Which occupied and virtual blocks of T1 and T2 matter: 8 electrons in 6 orbitals of dimethyl peroxide with its O2–O3 bond stretched to 1.85 Å

Dimethyl peroxide (C₂H₆O₂, SMILES COOC, with its heavy atoms numbered from the left), with its O2–O3 bond stretched from 1.42 to 1.85 Å. Bond lengths in Å: C1–O2 1.40. We keep 8 electrons in 6 localized RHF/6-31G orbitals, and freeze the other 26. Filled in the mean field: 1 = σ(C1–O2), 2 = sp(O2), 3 = p(O2), 4 = σ(O2–O3). Empty: 5 = σ*(O2–O3), 6 = σ*(C1–O2).

H = Σ h_pq E_pq + ½ Σ (pq|rs)(E_pq E_rs − δ_qr E_ps), where E_pq = a_p†a_q + b_p†b_q, and a and b annihilate up and down electrons. Our bounds are for this finite model, defined by these rounded integrals, with h_pq = h_qp, (pq|rs) = (qp|rs) = (rs|pq) and all others zero. Repulsion integrals under 15 were replaced by their mean field. All energies are in millihartree.
h11 = −5050, h22 = −5257, h33 = −4883, h44 = −3892, h55 = −3731, h66 = −3497, h12 = −412, h13 = 2, h14 = −78, h15 = −37, h16 = 959, h24 = −151, h25 = −78, h26 = 3, h34 = −2, h45 = −1114, h46 = −57, h56 = −46
(11|11) = 816, (11|22) = 574, (11|33) = 650, (11|44) = 455, (11|55) = 475, (11|66) = 682, (22|22) = 892, (22|33) = 743, (22|44) = 502, (22|55) = 534, (22|66) = 508, (33|33) = 786, (33|44) = 494, (33|55) = 520, (33|66) = 545, (44|44) = 562, (44|55) = 570, (44|66) = 389, (55|55) = 608, (55|66) = 408, (66|66) = 648
(12|12) = 26, (13|13) = 59, (14|14) = 30, (15|15) = 28, (16|16) = 177, (23|23) = 122, (24|24) = 52, (25|25) = 64, (26|26) = 39, (34|34) = 21, (35|35) = 22, (36|36) = 25, (45|45) = 230, (56|56) = 17
(11|12) = 45, (11|16) = −111, (11|26) = −55, (11|45) = 183, (22|16) = −174, (22|26) = 58, (22|45) = 220, (22|46) = 28, (22|56) = 40, (33|12) = 39, (33|16) = −179, (33|45) = 206, (33|56) = 22, (44|12) = 16, (44|14) = 29, (44|15) = 19, (44|16) = −99, (44|24) = 33, (44|25) = 39, (55|12) = 20, (55|14) = 22, (55|16) = −116, (55|24) = 21, (55|25) = 32, (66|12) = 20, (66|16) = −28, (66|26) = −46, (66|45) = 145, (66|46) = −16
(12|16) = −27, (12|26) = −24, (12|45) = 17, (13|23) = 50, (13|36) = −32, (14|15) = 27, (14|16) = −15, (14|24) = 21, (14|25) = 24, (14|56) = −18, (15|24) = 21, (15|25) = 23, (15|56) = −19, (16|45) = −75, (16|46) = −17, (23|36) = −22, (24|25) = 56, (24|26) = 15, (25|26) = 18, (34|35) = 21, (45|56) = 15

We want the energy E of the lowest singlet to within 0.1, using only some blocks of the three-index conditions. A block takes each factor from one class of the mean field's orbitals: occupied (o), {1,2,3,4}; virtual (v), {5,6}. The variational 2-RDM (two-electron reduced density matrix) lower bound, or bootstrap, is a semidefinite program. Its unknowns are the one- and two-body moments (expectation values), and it minimizes ⟨H⟩ under conditions that the true state meets. The moments that it finds, the minimizer, need not be those of any state. They can be taken real, and averaged over spin rotations. We start with the sum rules ⟨N⟩ = 8, ⟨E_pq N⟩ = 8⟨E_pq⟩ and ⟨S²⟩ = 0, and with ⟨O†O⟩ ≥ 0 for every O that removes two electrons (the P condition), adds two (Q) or moves one (G). At each step we try further conditions, shortlist them, and from that list keep the cheapest that meets the target, or else the cheapest that gains at least two thirds as much as the best. A new block can be a matrix of its own, or share one with other blocks, which adds the entries between them. If it joins the last matrix that we kept, we count only the rise in cost.

For orbital 1, say, α1 = a1†a1, β1 = b1†b1, α1′ = 1 − α1, n1 = E11, m1 = 2 − n1, S1 is its spin, and z1 and d1 project on zero and double occupation. A configuration lists the number of electrons in each orbital. The upper bound comes from a trial state, here the lowest singlet eigenvector, at −22156.773. Its main configurations, with their weights rounded down, are 222200 89.1%, 222020 8.7%, 022202 0.66%, 212120 0.36%, 122111 0.32%, 212210 0.12%. Numbers are computed in floating point unless they are called proved. Proved bounds are rounded outwards. Unproved energies and gains can be off by 1 in their last digit, as we round them so that they add up. Working uses the printed numbers, an expectation value given without working uses the unrounded moments, and a 0 may be a small number rounded.

Step 1. P, Q and G give −22159.699, which leaves a gap of 2.926. We show a few of the moments, rounded, in units of 10⁻⁴. We mostly pick ones that differ a lot from the trial state's, or that a test below depends on.
moment | meaning | trial state | minimizer
m1m4 | holes in σ(C1–O2) times holes in σ(O2–O3) | 76 | 168
m1n5 | holes in σ(C1–O2) times electrons in σ*(O2–O3) | 84 | 193
m1n6 | holes in σ(C1–O2) times electrons in σ*(C1–O2) | 353 | 412
m4n6 | holes in σ(O2–O3) times electrons in σ*(C1–O2) | 94 | 199
n5n6 | electrons in σ*(O2–O3) times electrons in σ*(C1–O2) | 87 | 227
E61² | a pair from σ(C1–O2) to σ*(C1–O2) | −1726 | −1800
E51E64 | electrons from σ(C1–O2) to σ*(O2–O3) and from σ(O2–O3) to σ*(C1–O2) | −363 | 21
Against the trial state, the minimizer changes the terms of H that move no electrons by +4.74. Among the others, it saves most on moving two electrons from σ(C1–O2) and σ(O2–O3) to σ*(O2–O3) and σ*(C1–O2) (−2.85), then a pair from σ(C1–O2) to σ*(C1–O2) (−1.30).

To find the numbered tests, we scan thousands of simple three-index inequalities at the minimizer, and pick a few that it breaks, favouring short ones with a large estimated gain.

Erdahl's T1 condition is ⟨O†O + OO†⟩ ≥ 0 for any sum O of products of three annihilators. The three-body terms cancel.
(1) This tests the amplitude for moving an electron from σ(O2–O3) to σ*(O2–O3) with the T1 operators u = a1b4a6, v = a1a4b6 and w = b1a5a6, writing (u,v) for ⟨u†v + vu†⟩.
(u,u) = ⟨α1β4α6 + α1′β4′α6′⟩ = ⟨½ n6 + ¼ m1m4 − ¼ m1n6 − ¼ m4n6 − ⅓ S1·S4 + ⅓ S1·S6 − ⅓ S4·S6⟩ = ½(254) + ¼(168) − ¼(412) − ¼(199) − ⅓(−20) + ⅓(−28) − ⅓(21) ≈ 6.6
(v,v) = ⟨α1α4β6 + α1′α4′β6′⟩ = ⟨½ n6 + ¼ m1m4 − ¼ m1n6 − ¼ m4n6 + ⅓ S1·S4 − ⅓ S1·S6 − ⅓ S4·S6⟩ = ½(254) + ¼(168) − ¼(412) − ¼(199) + ⅓(−20) − ⅓(−28) − ⅓(21) ≈ 11.9
(w,w) = ⟨β1α5α6 + β1′α5′α6′⟩ = ⟨½ m1 − ¼ m1n5 − ¼ m1n6 + ¼ n5n6 − ⅓ S1·S5 − ⅓ S1·S6 + ⅓ S5·S6⟩ = ½(232) − ¼(193) − ¼(412) + ¼(227) − ⅓(9) − ⅓(−28) + ⅓(−31) = 17.5
(u,v) = ⟨−a4†b6†b4a6⟩ = ⟨⅔ S4·S6⟩ = ⅔(21) = 14
(u,w) = ⟨−a5†b1†b4a1⟩ = ⟨⅙ E54m1 − ⅓ E51E14⟩ = ⅙(27) − ⅓(−21) = 11.5
(v,w) = 0
For O = 2u − v − w, (O,O) = 4(6.6) + 11.9 + 17.5 − 4(14) − 4(11.5) + 2(0) ≈ −46, which is impossible. The trial state gives 64.

T2 is like T1, but for products of a creator followed by two annihilators.
(2) This tests the amplitude for moving an electron from σ(C1–O2) to σ*(O2–O3) with the T2 operators u = b5†a1a6, v = b5†a5a6 and w = b6†a1a6.
(u,u) = ⟨α1β5′α6 + α1′β5α6′⟩ = ⟨½ n6 + ¼ m1n5 − ¼ m1n6 − ¼ n5n6 + ⅓ S1·S5 + ⅓ S1·S6 + ⅓ S5·S6⟩ = ½(254) + ¼(193) − ¼(412) − ¼(227) + ⅓(9) + ⅓(−28) + ⅓(−31) ≈ −1.2, which is already impossible
(v,v) = ⟨α5β5′α6 + α5′β5α6′⟩ = ⟨½ n5 − d5 + ⅔ S5·S6⟩ = ½(1982) − 949 + ⅔(−31) ≈ 21.3
(w,w) = ⟨α1α6β6′ + α1′α6′β6⟩ = ⟨½ n6 − d6 + ⅔ S1·S6⟩ = ½(254) − 101 + ⅔(−28) ≈ 7.3
(u,v) = ⟨−a5†a1β5 + a5†a1α6⟩ = ⟨−½ E51n5 + ⅙ E51n6 − ⅙ E61E56⟩ = −½(32) + ⅙(7) − ⅙(0) ≈ −14.8
(u,w) = ⟨b6†b5α1′ − b6†b5α6⟩ = ⟨−½ E65n6 + ⅓ E65m1 − ⅙ E61E15⟩ = −½(13) + ⅓(−15) − ⅙(−27) = −7
(v,w) = ⟨−a5†b6†b5a1⟩ = ⟨−⅙ E61n5 − ⅓ E51E65⟩ = −⅙(59) − ⅓(−17) ≈ −4.2
For O = 2u + v + w, (O,O) = 4(−1.2) + 21.3 + 7.3 + 4(−14.8) + 4(−7) + 2(−4.2) ≈ −72, which is impossible. The trial state gives 49.

A condition's cost is its number of Lagrange multipliers: one for an equation or inequality, and r(r + 1)/2 for each spin block with r rows, which makes 2034 for P, Q and G. Its least eigenvalue is that of its matrix at the current minimizer, in the moments' units, with a row for each distinct product of operators. Its gain is the rise in the bound when we add it and solve again.
condition | cost | least eigenvalue | gain
T1 on ooo | 220 | 8928 | 0.000
T1 on oov | 606 | −15 | 0.197
T1 on ovv | 146 | −10 | 0.045
T1 on vvv | 3 | 8953 | 0.000
T2 on o†oo | 2380 | −1.8 | 0.010
T2 on o†ov | 2608 | −27 | 0.693
T2 on o†vv | 146 | 8924 | 0.000
T2 on v†oo | 606 | 8914 | 0.000
T2 on v†ov | 664 | −16 | 0.176
T2 on v†vv | 39 | 4.6 | 0.000
We keep T2 on o†ov, and the gap falls to 2.233.

Step 2.
moment | meaning | trial state | minimizer
m1n5 | holes in σ(C1–O2) times electrons in σ*(O2–O3) | 84 | 201
n5n6 | electrons in σ*(O2–O3) times electrons in σ*(C1–O2) | 87 | 228
E54 | an electron from σ(O2–O3) to σ*(O2–O3) | −34 | −83
E51E56 | electrons from σ(C1–O2) to σ*(O2–O3) and from σ*(C1–O2) to σ*(O2–O3) | −1 | 28
E51E64 | electrons from σ(C1–O2) to σ*(O2–O3) and from σ(O2–O3) to σ*(C1–O2) | −363 | −187

(3) This tests the amplitude for moving two electrons from σ(C1–O2) and σ*(C1–O2) to σ*(O2–O3) with the T2 operators u = b5†a1a6, v = b6†a1a6 and w = b6†a5a6.
(u,u) = ⟨α1β5′α6 + α1′β5α6′⟩ = ⟨½ n6 + ¼ m1n5 − ¼ m1n6 − ¼ n5n6 + ⅓ S1·S5 + ⅓ S1·S6 + ⅓ S5·S6⟩ = ½(249) + ¼(201) − ¼(389) − ¼(228) + ⅓(4) + ⅓(−28) + ⅓(−20) ≈ 5.8
(v,v) = ⟨α1α6β6′ + α1′α6′β6⟩ = ⟨½ n6 − d6 + ⅔ S1·S6⟩ = ½(249) − 97 + ⅔(−28) ≈ 8.8
(w,w) = ⟨α5α6β6′ + α5′α6′β6⟩ = ⟨½ n6 − d6 + ⅔ S5·S6⟩ = ½(249) − 97 + ⅔(−20) ≈ 14.2
(u,v) = ⟨b6†b5α1′ − b6†b5α6⟩ = ⟨−½ E65n6 + ⅓ E65m1 − ⅙ E61E15⟩ = −½(18) + ⅓(−11) − ⅙(−24) ≈ −8.7
(u,w) = ⟨−a5†b5†b6a1⟩ = ⟨−½ E51E56⟩ = −½(28) = −14
(v,w) = ⟨a5†a1α6 − a5†a1β6⟩ = ⟨−⅙ E51n6 − ⅓ E61E56⟩ = −⅙(10) − ⅓(1) = −2
For O = 2u + v + w, (O,O) = 4(5.8) + 8.8 + 14.2 + 4(−8.7) + 4(−14) + 2(−2) ≈ −49, which is impossible. The trial state gives 52.

From here on we list a block on its own only if its least eigenvalue is negative, and among the six lowest for single blocks. We try only a few shared matrices: up to five that add a block to the last matrix that we kept and, from step 3, up to two that pair new blocks of the other type, T1 or T2. Where there are more to choose from, we compare their least eigenvalues, and favour low ones. We solve with 14 conditions, and list 8.
condition | cost | least eigenvalue | gain
T1 on oov | 606 | −4.2 | 0.044
T1 on ovv | 146 | −6.4 | 0.034
T2 on v†ov | 664 | −10 | 0.096
T2 on o†ov and o†oo in one matrix | 7244 | −13 | 0.335
T2 on o†ov and o†vv in one matrix | 1298 | −4.7 | 0.119
T2 on o†ov and v†oo in one matrix | 3038 | −23 | 0.761
T2 on o†ov and v†ov in one matrix | 3224 | −24 | 0.820
T2 on o†ov and v†vv in one matrix | 615 | −11 | 0.109
We keep T2 on o†ov and v†oo in one matrix, and the gap falls to 1.472.

Step 3.
moment | meaning | trial state | minimizer
d5 | σ*(O2–O3) doubly occupied | 940 | 953
m3 | holes in p(O2) | 8 | 24
n5n6 | electrons in σ*(O2–O3) times electrons in σ*(C1–O2) | 87 | 145
E54n5 | an electron from σ(O2–O3) to σ*(O2–O3), times electrons in σ*(O2–O3) | 48 | 85
E61E54 | electrons from σ(C1–O2) to σ*(C1–O2) and from σ(O2–O3) to σ*(O2–O3) | 1096 | 1199

(4) This tests the amplitude for moving an electron from σ(O2–O3) to σ*(O2–O3) with the T2 operators u = b5†a4a5, v = b4†a4a5 and w = b6†a4a6.
(u,u) = ⟨α4α5β5′ + α4′α5′β5⟩ = ⟨½ n5 − d5 + ⅔ S4·S5⟩ = ½(1981) − 953 + ⅔(−26) ≈ 20.2
(v,v) = ⟨α4β4′α5 + α4′β4α5′⟩ = ⟨½ m4 − z4 + ⅔ S4·S5⟩ = ½(1886) − 896 + ⅔(−26) ≈ 29.7
(w,w) = ⟨α4α6β6′ + α4′α6′β6⟩ = ⟨½ n6 − d6 + ⅔ S4·S6⟩ = ½(246) − 96 + ⅔(7) ≈ 32
(u,v) = ⟨b5†b4α4′ − b5†b4α5⟩ = ⟨−½ E54n5 + ½ E54m4⟩ = −½(85) + ½(40) = −22.5
(u,w) = ⟨−a5†b6†b5a6⟩ = ⟨⅔ S5·S6⟩ = ⅔(−19) ≈ −12.7
(v,w) = ⟨−a5†b6†b4a6⟩ = ⟨−⅙ E54n6 − ⅓ E64E56⟩ = −⅙(34) − ⅓(2) ≈ −6.3
For O = 4u + 3v + 2w, (O,O) = 16(20.2) + 9(29.7) + 4(32) + 24(−22.5) + 16(−12.7) + 12(−6.3) ≈ −100, which is impossible. The trial state gives 77.

We solve with 14 conditions, and list 8.
condition | cost | least eigenvalue | gain
T1 on oov | 606 | −2.1 | 0.014
T2 on v†ov | 664 | −2.2 | 0.011
T2 on o†ov, v†oo and o†oo in one matrix | 9580 | −15 | 0.450
T2 on o†ov, v†oo and o†vv in one matrix | 1858 | −3.6 | 0.146
T2 on o†ov, v†oo and v†ov in one matrix | 4440 | −20 | 0.800
T2 on o†ov, v†oo and v†vv in one matrix | 895 | −7.0 | 0.216
T1 on oov and ovv in one matrix | 1312 | −20 | 0.379
T1 on ooo and ovv in one matrix | 702 | −3.3 | 0.053
We keep T2 on o†ov, v†oo and v†ov in one matrix, and the gap falls to 0.672.

Step 4. The unit is now 10⁻⁵.
moment | meaning | trial state | minimizer
m3 | holes in p(O2) | 83 | 186
z3 | p(O2) empty | 41 | 67
m3n6 | holes in p(O2) times electrons in σ*(C1–O2) | 81 | 245
E54m3 | an electron from σ(O2–O3) to σ*(O2–O3), times holes in p(O2) | 4 | 95
E61E54 | electrons from σ(C1–O2) to σ*(C1–O2) and from σ(O2–O3) to σ*(O2–O3) | 10960 | 11491
Against the trial state, the minimizer changes the terms of H that move no electrons by +1.83. Among the others, it saves most on moving two electrons from σ(C1–O2) and σ(O2–O3) to σ*(O2–O3) and σ*(C1–O2) (−0.80), then an electron from σ(O2–O3) to σ*(O2–O3) (−0.56), then an electron from σ(C1–O2) to sp(O2) (−0.27).

(5) This tests the amplitude for moving an electron from σ(O2–O3) to σ*(O2–O3) with the T2 operators u = b3†a3a5, v = b3†a3a4 and w = b3†a3a6.
(u,u) = ⟨α3β3′α5 + α3′β3α5′⟩ = ⟨½ m3 − z3 + ⅔ S3·S5⟩ = ½(186) − 67 + ⅔(−28) ≈ 7.3
(v,v) = ⟨α3β3′α4 + α3′β3α4′⟩ = ⟨½ m3 − z3 + ⅔ S3·S4⟩ = ½(186) − 67 + ⅔(−19) ≈ 13.3
(w,w) = ⟨α3β3′α6 + α3′β3α6′⟩ = ⟨½ m3 − z3 + ⅔ S3·S6⟩ = ½(186) − 67 + ⅔(2) ≈ 27.3
(u,v) = ⟨−a5†a4α3′ + a5†a4β3′⟩ = ⟨⅙ E54m3 − ⅓ E53E34⟩ = ⅙(95) − ⅓(1) = 15.5
(u,w) = ⟨−a6†a5α3′ + a6†a5β3′⟩ = ⟨⅙ E65m3 − ⅓ E63E35⟩ = ⅙(−27) − ⅓(−27) = 4.5
(v,w) = ⟨−a6†a4α3′ + a6†a4β3′⟩ = ⟨⅙ E64m3 − ⅓ E63E34⟩ = ⅙(35) − ⅓(29) ≈ −3.8
For O = 3u − 2v − w, (O,O) = 9(7.3) + 4(13.3) + 27.3 − 12(15.5) − 6(4.5) + 4(−3.8) = −82, which is impossible. The trial state gives 1.

We solve with 12 conditions, and list 5.
condition | cost | least eigenvalue | gain
T2 on o†ov, v†oo, v†ov and o†oo in one matrix | 12012 | −39 | 0.320
T2 on o†ov, v†oo, v†ov and o†vv in one matrix | 2434 | −33 | 0.157
T2 on o†ov, v†oo, v†ov and v†vv in one matrix | 1183 | −36 | 0.222
T1 on ooo and ovv in one matrix | 702 | −29 | 0.044
T1 on oov and ovv in one matrix | 1312 | −26 | 0.037
The last addition has cut the gain of T1 on oov and ovv in one matrix from 0.379 to 0.037. We keep T2 on o†ov, v†oo, v†ov and v†vv in one matrix, and the gap falls to 0.450.

Step 5.
moment | meaning | trial state | minimizer
m3 | holes in p(O2) | 83 | 136
z3 | p(O2) empty | 41 | 51
S3·S5 | spin correlation of p(O2) and σ*(O2–O3) | 0 | −20
E54 | an electron from σ(O2–O3) to σ*(O2–O3) | −344 | −159
E61E54 | electrons from σ(C1–O2) to σ*(C1–O2) and from σ(O2–O3) to σ*(O2–O3) | 10960 | 11426

(6) This tests the amplitude for moving an electron from σ(O2–O3) to σ*(O2–O3) with the T2 operators u = b3†a3a5 and v = b3†a3a4.
(u,u) = ⟨α3β3′α5 + α3′β3α5′⟩ = ⟨½ m3 − z3 + ⅔ S3·S5⟩ = ½(136) − 51 + ⅔(−20) ≈ 3.7
(v,v) = ⟨α3β3′α4 + α3′β3α4′⟩ = ⟨½ m3 − z3 + ⅔ S3·S4⟩ = ½(136) − 51 + ⅔(−11) ≈ 9.7
(u,v) = ⟨−a5†a4α3′ + a5†a4β3′⟩ = ⟨⅙ E54m3 − ⅓ E53E34⟩ = ⅙(59) − ⅓(3) ≈ 8.8
For O = 2u − v, (O,O) = 4(3.7) + 9.7 − 4(8.8) = −10.7, which is impossible. The trial state gives 0.4.

We solve with 10 conditions, and list 4.
condition | cost | least eigenvalue | gain
T2 on o†ov, v†oo, v†ov, v†vv and o†oo in one matrix | 12572 | −25 | 0.301
T2 on o†ov, v†oo, v†ov, v†vv and o†vv in one matrix | 2570 | −31 | 0.132
T1 on ooo and ovv in one matrix | 702 | −5.6 | 0.003
T1 on oov and ovv in one matrix | 1312 | −2.3 | 0.001
We keep T2 on o†ov, v†oo, v†ov, v†vv and o†oo in one matrix, and the gap falls to 0.149.

Step 6.
moment | meaning | trial state | minimizer
n6 | electrons in σ*(C1–O2) | 2233 | 2271
S1·S4 | spin correlation of σ(C1–O2) and σ(O2–O3) | −82 | −92
S5·S6 | spin correlation of σ*(O2–O3) and σ*(C1–O2) | −121 | −134
E61² | a pair from σ(C1–O2) to σ*(C1–O2) | −17265 | −17340
E61E54 | electrons from σ(C1–O2) to σ*(C1–O2) and from σ(O2–O3) to σ*(O2–O3) | 10960 | 11115

We solve with 8 conditions, and list 3.
condition | cost | least eigenvalue | gain
T2 on o†ov, v†oo, v†ov, v†vv, o†oo and o†vv in one matrix | 3690 | −21 | 0.094
T1 on ooo and ovv in one matrix | 702 | 2.6 | 0.000
T1 on oov and ovv in one matrix | 1312 | 3.0 | 0.000
We keep T2 on o†ov, v†oo, v†ov, v†vv, o†oo and o†vv in one matrix, and the gap falls to 0.055.

T2′ extends T2 by letting each of its two squares add its own single annihilators, on any of the same orbitals, to O.
These six additions cost 27531, and meet the target. For comparison, P, Q and G would leave 1.384 with all of T1 at a cost of 2695, or 0.055 with all of T2′ at a cost of 30201.

For the conditions that we kept, the Lagrange multipliers write H as a constant plus terms with nonnegative expectation values (a sum-of-squares certificate, too long to print). Rounding them and the trial state, checking in exact arithmetic and rounding the result outwards proves −22156.829 ≤ E ≤ −22156.773.
Evaluating the certificate in the trial state shows where the remaining gap is, rounded so as to add up: 0.002 in Q, 0.001 in G and 0.052 in T2 on o†ov, v†oo, v†ov, v†vv, o†oo and o†vv in one matrix. The other condition has under 0.001.